Quantum free energy of a triangle of quartic wells at T = 1

With ħ and Boltzmann's constant 1, H = (p_x² + p_y² + p_z²)/2 + V on the whole of space, and V = −(1/2)x² + (1/2)xy + (1/2)xz − (1/2)y² + (1/2)yz − (1/2)z² + x⁴ + y⁴ + z⁴. Bound F = −T ln Z, where Z = tr e^(−H/T).

Bounds are rounded outwards (lower ones down, upper ones up), and the gaps between them come from the printed numbers, unless stated otherwise.

Take a Gaussian state centred at 0 with covariances [9/25, −1/25, −1/25; −1/25, 9/25, −1/25; −1/25, −1/25, 9/25] in position and [9/7, 0, 0; 0, 9/7, 0; 0, 0, 9/7] in momentum. By Wick, ⟨x⁴⟩ = 243/625, ⟨y⁴⟩ = 243/625, ⟨z⁴⟩ = 243/625, ⟨x²⟩ = 9/25, ⟨xy⟩ = −1/25, ⟨xz⟩ = −1/25, ⟨y²⟩ = 9/25, ⟨yz⟩ = −1/25 and ⟨z²⟩ = 9/25, so ⟨H⟩ = 27/14 + 243/625 + 243/625 + 243/625 − 9/50 − 1/50 − 1/50 − 9/50 − 1/50 − 9/50 = 21831/8750. The covariances' product has eigenvalues (n + ½)² = 9/25, 18/35, 18/35, and those Bose occupations give the entropy S = Σ[(n + 1)ln(n + 1) − n ln n] ≈ 1.4767. Any state has ⟨H⟩ − TS ≥ F (Gibbs–Bogoliubov), so F ≤ 1.0183.

Oscillator states |n,m,l⟩ of frequencies 7/4, 7/4 and 7/4 have ⟨H⟩ = (24/49)n² + (24/49)m² + (24/49)l² + (423/392)n + (423/392)m + (423/392)l + 1269/784, whose lowest values are 1.619, 3.188, 3.188, 3.188, 4.756, 4.756, 4.756. By Peierls's inequality their Boltzmann factors sum to at most Z, so all those with n, m, l ≤ 9 together give F ≤ 1.0097.

From below, V = (13/14)x² + (1/2)xy + (1/2)xz + (13/14)y² + (1/2)yz + (13/14)z² − 75/49 + P with P = (x² − 5/7)² + (y² − 5/7)² + (z² − 5/7)² ≥ 0. Dropping P lowers every level, and leaves a harmonic well with floor −75/49, Hessian [13/7, 1/2, 1/2; 1/2, 13/7, 1/2; 1/2, 1/2, 13/7] and ω² = 19/14, 19/14, 20/7. The floor plus Σ T ln(2 sinh(ω/2T)), about −1.5306 + 0.2086 + 0.2086 + 0.6412, gives F ≥ −0.4722.

Another split, picked for its gap in a larger basis, is V = (7/2)x² + (1/2)xy + (1/2)xz + (7/2)y² + (1/2)yz + (7/2)z² − 12 + P with P = (x² − 2)² + (y² − 2)² + (z² − 2)². Now keep P, and let Π project on the harmonic well's states of few quanta. The levels of ΠHΠ bound F from above. Replacing P by the smaller PΠ(ΠPΠ)⁻¹ΠP (Bazley–Fox) bounds it from below, and changes only finitely many harmonic levels, so the rest sum exactly. Gaps are relative to the estimated mean energy above V's minimum, Δ ≈ 2.93.
quanta | states | F ≥ | F ≤ | gap/Δ | time
1 | 4 | −4.732 | 1.516 | 213% | 0.01 s
2 | 10 | −2.693 | 1.125 | 130% | 0.02 s
3 | 20 | −0.758 | 0.949 | 58% | 0.03 s
4 | 35 | 0.454 | 0.880 | 15% | 0.04 s
6 | 84 | 0.823 | 0.843 | 0.68% | 0.09 s
8 | 165 | 0.8348 | 0.8367 | 0.065% | 0.3 s
11 | 364 | 0.835652 | 0.835737 | 0.0029% | 2 s
14 | 680 | 0.8356822 | 0.8356868 | 0.00016% | 6 s
With 84 states the first levels lie in [1.5196, 1.5206], [2.86, 2.88], [2.86, 2.88], [3.32, 3.34], [4.32, 4.35], [4.32, 4.35], [4.61, 4.64]. With the first split, 84 states would leave an unrounded gap of 3.7% of Δ. That split's harmonic bound beats the first row's lower bound.

These are the bounds on F over a range of temperatures, with each simple method's parameters chosen anew.
T | harmonic: F ≥ | 680 states | Gaussian: F ≤ | Peierls: F ≤
2 | −3.667 | [−1.649, −1.648] | −1.270 | −1.374
1 | −0.473 | [0.835, 0.836] | 1.019 | 1.010
1/2 | 0.457 | [1.440, 1.441] | 1.535 | 1.552
1/4 | 0.651 | [1.517, 1.518] | 1.592 | 1.609